The ground-state spin of Ni₈Mn₄ as a cubane inside an eight-membered ring

Sites 1, 2, 3, 4 are Mn²⁺ (s = 5/2); sites 5…12 are Ni²⁺ (s = 1). H = Σ J Sᵢ·Sⱼ over 26 bonds (model values, cm⁻¹):
J = 12 on 1–5, 2–7, 3–9, 4–11
J = 4 on 1–6, 1–12, 2–6, 2–8, 3–8, 3–10, 4–10, 4–12, 5–6, 5–12, 6–7, 7–8, 8–9, 9–10, 10–11, 11–12
J = 2 on 1–2, 1–3, 1–4, 2–3, 2–4, 3–4
Without diagonalizing, which total spin from 0 to 18 has the least energy E(S)? M is the total Sᶻ.

Bounds are rounded outwards (lower ones down, upper ones up). Differences and the percentage come from the printed bounds.

Lieb–Mattis fails on the loop 1–2–3–1, with its 3 antiferromagnetic bonds. A best collinear state turns 3…7 down and frustrates 10 bonds, for an energy −307 + 2×69 = −169 and |M| = 2. Others tie with it at |M| = 0. A matrix-product state certifies E(0) ≤ −238.97. Any sector with a lower bound above that is out.

Split H − 12M into solvable pieces and their symmetry images, whose minima add up to a lower bound. S(A) sums the spins on the sites A, and a ⊗ b → c gives the sizes of two spins and of their sum. M′ is a piece's own M:
  4 S₁·S₅ is least at 5/2 ⊗ 1 → 3/2: 4×(−3.5) = −14; likewise S₂·S₇, S₃·S₉ and S₄·S₁₁
  2 S(1,5,6)² − 6M′ is least at spin 1/2: 2×0.75 − 6×(1/2) = −1.5 [8 images]
  S(1,2,3,4)² is least at spin 0: 0
Bonds in several pieces get their full J: 3×4 = 12 on 1–5 (and bonds equivalent by symmetry). The pieces' fields total 2×6 = 12 on every site. Subtract the squares' s(s+1) terms, 239. The sum is −4×14 − 8×1.5 − 239 = −307, so at M = S, E(S) ≥ −307 + 12S. That reaches −238.97 at S ≈ 5.67, and excludes S ≥ 6.

A moment bound minimizes ⟨H⟩ requiring only ⟨O†O⟩ ≥ 0 for spin polynomials O of a given degree (at degree 3, scalars and vectors on connected sites), and that S² acts as S(S+1) in the moments used. Optimality adds two facts about a sector's lowest state: ⟨[H, Sᵢ·Sⱼ×Sₖ]⟩ = 0, and ⟨[O, [H, O]]⟩ ≥ 0 for O = Σ c Sᵢ·Sⱼ. Certified bounds on E(S) (costs are for S = 0), with a dash where one wasn't run:
S | multiplets | degree 1 (13 moments, <0.1 s) ≥ | degree 2 (330, 0.2 s) ≥ | + optimality (330, 0.6 s) ≥ | + degree 3 (2585, 11 s) ≥ | trial ≤
0 | 21,406 | −285.21 | −241.04 | −240.84 | −239.31 | −238.97
1 | 61,041 | −283.75 | −239.00 | −238.82 | −237.37 | −236.30
2 | 91,883 | −280.47 | −234.38 | – | – | –
3 | 110,296 | −274.86 | −226.97 | – | – | –
4 | 115,272 | −266.55 | −216.58 | – | – | –
5 | 108,350 | −255.27 | −203.06 | – | – | –
The spins not listed are already excluded.

Degree 1 removes none; degree 2 removes S = 2 to 5; optimality removes S = 1. E(0) is enclosed to 0.34 cm⁻¹ (0.14% of 238.97). So the ground state has S = 0. The lowest level of another spin lies between −237.37 + 238.97 = 1.6 and −236.3 + 239.31 = 3.01 cm⁻¹ higher.

Uncertified, symmetrized ⟨Sᵢ·Sⱼ⟩ at S = 0 in the last relaxation (trial state in brackets), for one bond of each symmetry class: −0.30 (−0.30) on 1–2, −5.54 (−5.52) on 1–3, −3.47 (−3.47) on 1–5, −2.10 (−2.08) on 1–6, 0.60 (0.59) on 5–6.